A sum of squares for three coupled anharmonic coordinates

(a) A particle in three dimensions has H = −∇² + V with V = x⁴ + y²z²/4 + 2z⁴ + 2x²z + 2x² + y²/2 (ħ²/2m = 1). E₀ is its lowest energy. Enclose E₀ between a sum of squares and a Gaussian.
(b) As in (a), with V = 4x⁴ + y²z²/4 + 2z⁴ + 2x²z + 2x² + y²/2.
(c) As in (a), with V = 9x⁴ + y²z²/4 + 2z⁴ + 2x²z + 2x² + y²/2.

Bounds are rounded outwards (lower ones down, upper ones up). Gaps and percentages come from the rounded numbers as printed.

(a) For any real vector field W, H = ΣAᵢ†Aᵢ + U with Aᵢ = ∂ᵢ + Wᵢ and U = V + div W − |W|². So E₀ ≥ min U.

W = (2x/3, 2y/3, 2z/3) has div W = 2 and |W|² = 4x²/9 + 4y²/9 + 4z²/9, so
  U = x⁴ + y²z²/4 + 2z⁴ + 2x²z + 14x²/9 + y²/18 − 4z²/9 + 2
    = (x² − z² + 5/18)² + (z² + 1/18)² + 2(xz + x/2)² + y²z²/4 + x²/2 + y²/18 + 311/162
and E₀ ≥ 311/162 > 1.91.

W = (4x/3, 2y/3, z) has div W = 3 and |W|² = 16x²/9 + 4y²/9 + z², so
  U = x⁴ + y²z²/4 + 2z⁴ + 2x²z + 2x²/9 + y²/18 − z² + 3
    = (x² − z²/2 − 7/18)² + (7/4)(z² − 25/63)² + (xz + x)² + y²z²/4 + y²/18 + 1459/567
and E₀ ≥ 1459/567 > 2.57.

W = (4x/3, 2y/3, 7z/6 + 1/12) has div W = 19/6 and |W|² = 16x²/9 + 4y²/9 + 49z²/36 + 7z/36 + 1/144, so
  U = x⁴ + y²z²/4 + 2z⁴ + 2x²z + 2x²/9 + y²/18 − 49z²/36 − 7z/36 + 455/144
    = (x² − z²/3 + z/3 − 2/9)² + (17/9)(z² + z/17 − 181/408)² + (2/3)(xz + x)² + y²z²/4 + y²/18 + (5/102)(z + 8/15)² + 7847/2880
and E₀ ≥ 7847/2880 > 2.72.

W = (3x/2, 7y/10, 4x²/5 + 13z/10 − 1/100) has div W = 7/2 and |W|² = 16x⁴/25 + 52x²z/25 + 1117x²/500 + 49y²/100 + 169z²/100 − 13z/500 + 1/10000, so
  U = 9x⁴/25 + y²z²/4 + 2z⁴ − 2x²z/25 − 117x²/500 + y²/100 − 169z²/100 + 13z/500 + 34999/10000
    = (9/25)(x² − z/9 − 13/40)² + 2(z² − 17/40)² + y²z²/4 + y²/100 + z²/180 + 4961/1600
and E₀ ≥ 4961/1600 > 3.10.

Upper bound. Let ψ² be Gaussian with variances (α, β, δ) and mean (0, 0, z₀), so that its kinetic energy is 1/(4α) + 1/(4β) + 1/(4δ). Here ⟨V⟩ = 3α² + z₀²β/4 + βδ/4 + 2z₀⁴ + 12z₀²δ + 6δ² + 2z₀α + 2α + β/2. With α = 1/4, β = 3/4, δ = 1/4 and z₀ = 0, E₀ ≤ (1 + 1/3 + 1) + (3/16 + 3/64 + 3/8 + 1/2 + 3/8) = 733/192 < 3.82.

So 3.10 ≤ E₀ ≤ 3.82, a gap of 19% of the zero-point energy. Numerically (uncertified) E₀ ≈ 3.732. On the same scale the lower bounds 1.91, 2.57, 2.72 and 3.10 miss it by 49%, 31%, 27% and 17%, and the upper by 2.4%.

(b) W = (2x/3, 2y/3, 2z/3) has div W = 2 and |W|² = 4x²/9 + 4y²/9 + 4z²/9, so
  U = 4x⁴ + y²z²/4 + 2z⁴ + 2x²z + 14x²/9 + y²/18 − 4z²/9 + 2
    = 4(x² − z²/4 + 5/72)² + (7/4)(z² − 11/126)² + 2(xz + x/2)² + y²z²/4 + x²/2 + y²/18 + 2231/1134
and E₀ ≥ 2231/1134 > 1.96.

W = (5x/3, 2y/3, z) has div W = 10/3 and |W|² = 25x²/9 + 4y²/9 + z², so
  U = 4x⁴ + y²z²/4 + 2z⁴ + 2x²z − 7x²/9 + y²/18 − z² + 10/3
    = 4(x² + z/4 − 7/72)² + 2(z² − 3/8)² + y²z²/4 + y²/18 + (1/4)(z + 7/18)² + 7715/2592
and E₀ ≥ 7715/2592 > 2.97.

W = (2x, 2y/3, 4z/3 + 1/6) has div W = 4 and |W|² = 4x² + 4y²/9 + 16z²/9 + 4z/9 + 1/36, so
  U = 4x⁴ + y²z²/4 + 2z⁴ + 2x²z − 2x² + y²/18 − 16z²/9 − 4z/9 + 143/36
    = 4(x² + z/4 − 1/4)² + 2(z² − 19/36)² + y²z²/4 + y²/18 + (1/12)(z + 1/3)² + 2045/648
and E₀ ≥ 2045/648 > 3.15.

W = (19x/10, 7y/10, 7x²/10 + 13z/10) has div W = 39/10 and |W|² = 49x⁴/100 + 91x²z/50 + 361x²/100 + 49y²/100 + 169z²/100, so
  U = 351x⁴/100 + y²z²/4 + 2z⁴ + 9x²z/50 − 161x²/100 + y²/100 − 169z²/100 + 39/10
    = (351/100)(x² + z/39 − 161/702)² + 2(z² − 17/40)² + y²z²/4 + y²/100 + (1/130)(z + 161/60)² + 44533/13500
and E₀ ≥ 44533/13500 > 3.29.

Upper bound. Here ⟨V⟩ = 12α² + z₀²β/4 + βδ/4 + 2z₀⁴ + 12z₀²δ + 6δ² + 2z₀α + 2α + β/2. With α = 3/16, β = 5/8, δ = 1/4 and z₀ = −1/16, E₀ ≤ (4/3 + 2/5 + 1) + (27/64 + 325/8192 + 12673/32768 − 3/128 + 3/8 + 5/16) < 4.25.

So 3.29 ≤ E₀ ≤ 4.25, a gap of 23% of the zero-point energy. Numerically (uncertified) E₀ ≈ 4.181. On the same scale the lower bounds 1.96, 2.97, 3.15 and 3.29 miss it by 53%, 29%, 25% and 21%, and the upper by 1.7%.

(c) W = (2x/3, 2y/3, 2z/3) has div W = 2 and |W|² = 4x²/9 + 4y²/9 + 4z²/9, so
  U = 9x⁴ + y²z²/4 + 2z⁴ + 2x²z + 14x²/9 + y²/18 − 4z²/9 + 2
    = 9(x² − z²/9 + 5/162)² + (17/9)(z² − 31/306)² + 2(xz + x/2)² + y²z²/4 + x²/2 + y²/18 + 5431/2754
and E₀ ≥ 5431/2754 > 1.97.

W = (13x/6, 2y/3, 7z/6) has div W = 4 and |W|² = 169x²/36 + 4y²/9 + 49z²/36, so
  U = 9x⁴ + y²z²/4 + 2z⁴ + 2x²z − 97x²/36 + y²/18 − 49z²/36 + 4
    = 9(x² + z/9 − 97/648)² + 2(z² − 67/144)² + y²z²/4 + y²/18 + (7/18)(z + 97/252)² + 80021/24192
and E₀ ≥ 80021/24192 > 3.30.

W = (13x/6, 2y/3, 7z/6 + 1/8) has div W = 4 and |W|² = 169x²/36 + 4y²/9 + 49z²/36 + 7z/24 + 1/64, so
  U = 9x⁴ + y²z²/4 + 2z⁴ + 2x²z − 97x²/36 + y²/18 − 49z²/36 − 7z/24 + 255/64
    = 9(x² + z/9 − 97/648)² + 2(z² − 29/72)² + y²z²/4 + y²/18 + (5/36)(z + 1/36)² + 17927/5184
and E₀ ≥ 17927/5184 > 3.45.

W = (12x/5, 7y/10, 4x²/5 + 13z/10) has div W = 22/5 and |W|² = 16x⁴/25 + 52x²z/25 + 144x²/25 + 49y²/100 + 169z²/100, so
  U = 209x⁴/25 + y²z²/4 + 2z⁴ − 2x²z/25 − 94x²/25 + y²/100 − 169z²/100 + 22/5
    = (209/25)(x² − z/209 − 47/209)² + 2(z² − 17/40)² + y²z²/4 + y²/100 + (41/4180)(z − 188/205)² + 591667/164000
and E₀ ≥ 591667/164000 > 3.60.

Upper bound. Here ⟨V⟩ = 27α² + z₀²β/4 + βδ/4 + 2z₀⁴ + 12z₀²δ + 6δ² + 2z₀α + 2α + β/2. With α = 1/6, β = 2/3, δ = 1/4 and z₀ = −1/20, E₀ ≤ (3/2 + 3/8 + 1) + (3/4 + 101/2400 + 30601/80000 − 1/60 + 1/3 + 1/3) < 4.70.

So 3.60 ≤ E₀ ≤ 4.70, a gap of 24% of the zero-point energy. Numerically (uncertified) E₀ ≈ 4.619. On the same scale the lower bounds 1.97, 3.30, 3.45 and 3.60 miss it by 57%, 29%, 25% and 22%, and the upper by 1.8%.